Exact dimer ground states of a spin-½ chain with two dimers and a lone spin per cell

Each cell n ∈ ℤ has spins aₙ, bₙ, cₙ, dₙ and fₙ of length ½ (ħ = 1), in that order. With Tₙ = aₙ + bₙ and Uₙ = cₙ + dₙ,

H = D + λV, D = Σₙ [0.5 Tₙ² + 0.5 Uₙ²], V = Σₙ [dₙ·Tₙ₊₁ + 2 dₙ·Tₙ − fₙ·Tₙ].

Singlets on these dimers have energy 0. Bracket the range −λ₋ ≤ λ ≤ λ₊ in which no state is lower.

Bounds are rounded outwards (lower ones down, upper ones up), but values after ≈ are rounded to the nearest. Percentages come from the printed bounds.

If C is a spin, or a sum of spins, outside a dimer of total spin T, and has length at most ℓ, then −r T²/2 ≤ C·T ≤ ℓ T²/2, with r = 1 for ℓ = ½ and ℓ + 1 otherwise, the triplet being the worst case. H ≥ 0 as long as each dimer's term in D pays for its terms in λV.

For λ > 0, the terms of V, grouped by dimer, obey (dₙ₋₁ + dₙ)·Tₙ + dₙ·Tₙ − fₙ·Tₙ ≥ −(2 + 1 + 1/2) Tₙ²/2, so λ₊ ≥ 2/7. H is also the sum of the translates of

(5/12) T₁² + (1/12) T₂² + 0.5 U₁² + λ[d₁·T₂ + 2 d₁·T₁ − f₁·T₁],

which on a₁…b₂ first turns negative at |λ| = 0.5458 for total spin ½, 0.5458 for 3/2 and 0.5305 for 5/2 (and no sooner for any other), so λ₊ ≥ 0.53.

Any state with ⟨λV⟩ < 0 wins once |λ| > ⟨D⟩/|⟨V⟩|. Trial states that gained little or nothing are left out. As a product state that repeats every cell, couple b₁ + c₁ (spin 1) with d₁ to total spin ½, pointing up, so that, for example, ⟨b₁·d₁⟩ = −1/2, ⟨bᶻ₁⟩ = 1/3 and ⟨dᶻ₁⟩ = −1/6; point a₁, f₁ up. Per cell this has ⟨D⟩ = 7/6 and ⟨V⟩ = −31/18, so λ₊ ≤ 21/31 ≈ 0.6774. The best state of a finite run, with singlets and unpolarized lone spins elsewhere, gives λ₊ ≤ 0.6324 on a₁…f₁ (total spin 3/2) and 0.5671 on c₁…f₂. Matrix-product states of bond dimension χ give λ₊ ≤ 1.3896/2.5605 ≤ 0.5428 (χ = 4) and 1.3459/2.4899 ≤ 0.5406 (χ = 8). Sharing each term among its copies in a cluster, equally or optimally, gives these lower bounds on λ₊:

best cluster tried of each length | equal shares | optimized | short of 0.5406 by | time
a₁…b₂ | 0.389 | 0.530 | 2.0% | 0.03 s
a₁…c₂ | 0.389 | 0.530 | 2.0% | 0.03 s
a₁…d₂ | 0.514 | 0.5327 | 1.5% | 0.05 s
a₁…f₂ | 0.457 | 0.5331 | 1.4% | 0.1 s
a₁…a₃ | 0.457 | 0.5331 | 1.4% | 0.5 s
a₁…b₃ | 0.431 | 0.5362 | 0.81% | 3 s

So 0.5362 ≤ λ₊ ≤ 0.5406. The lower bound comes from the row a₁…b₃, and the upper from the state with χ = 8, by separate certificates that are not printed.

For λ < 0, the terms of −V, grouped by dimer, obey fₙ·Tₙ − (dₙ₋₁ + dₙ)·Tₙ − dₙ·Tₙ ≥ −(1 + 1 + 1/2) Tₙ²/2, so λ₋ ≥ 2/5. H is also the sum of the translates of

(5/12) T₁² + (1/12) T₂² + 0.5 U₁² + λ[d₁·T₂ + 2 d₁·T₁ − f₁·T₁],

which on a₁…b₂ first turns negative at |λ| = 0.5446 for total spin ½, 0.5399 for 3/2, 0.8335 for 5/2 and 2.0000 for 7/2, so λ₋ ≥ 0.539.

As a product state that repeats every cell, couple a₁ + d₁ (spin 1) with c₁ to total spin ½, pointing up, so that, for example, ⟨a₁·c₁⟩ = −1/2, ⟨aᶻ₁⟩ = 1/3 and ⟨cᶻ₁⟩ = −1/6; couple b₁ with f₁ to a singlet, so that ⟨b₁·f₁⟩ = −3/4. Per cell this has ⟨D⟩ = 1 and ⟨V⟩ = 49/36, so λ₋ ≤ 36/49 ≈ 0.7347. Finite runs give λ₋ ≤ 0.6387 on a₁…f₁ (total spin ½) and 0.5823 on c₁…f₂. Matrix-product states give λ₋ ≤ 1.2088/2.1343 ≤ 0.5664 (χ = 4) and 1.1821/2.1207 ≤ 0.5575 (χ = 8). Clusters give these lower bounds on λ₋:

best cluster tried of each length | equal shares | optimized | short of 0.5575 by | time
a₁…b₂ | 0.350 | 0.539 | 3.3% | 0.03 s
a₁…c₂ | 0.350 | 0.539 | 3.3% | 0.03 s
d₁…b₃ | 0.315 | 0.541 | 3.0% | 0.05 s
a₁…f₂ | 0.4989 | 0.5491 | 1.5% | 0.1 s
a₁…a₃ | 0.4989 | 0.5491 | 1.5% | 0.4 s
a₁…b₃ | 0.415 | 0.5507 | 1.2% | 3 s

So 0.5507 ≤ λ₋ ≤ 0.5575. The lower bound comes from the row a₁…b₃, and the upper from the state with χ = 8, by separate certificates that are not printed.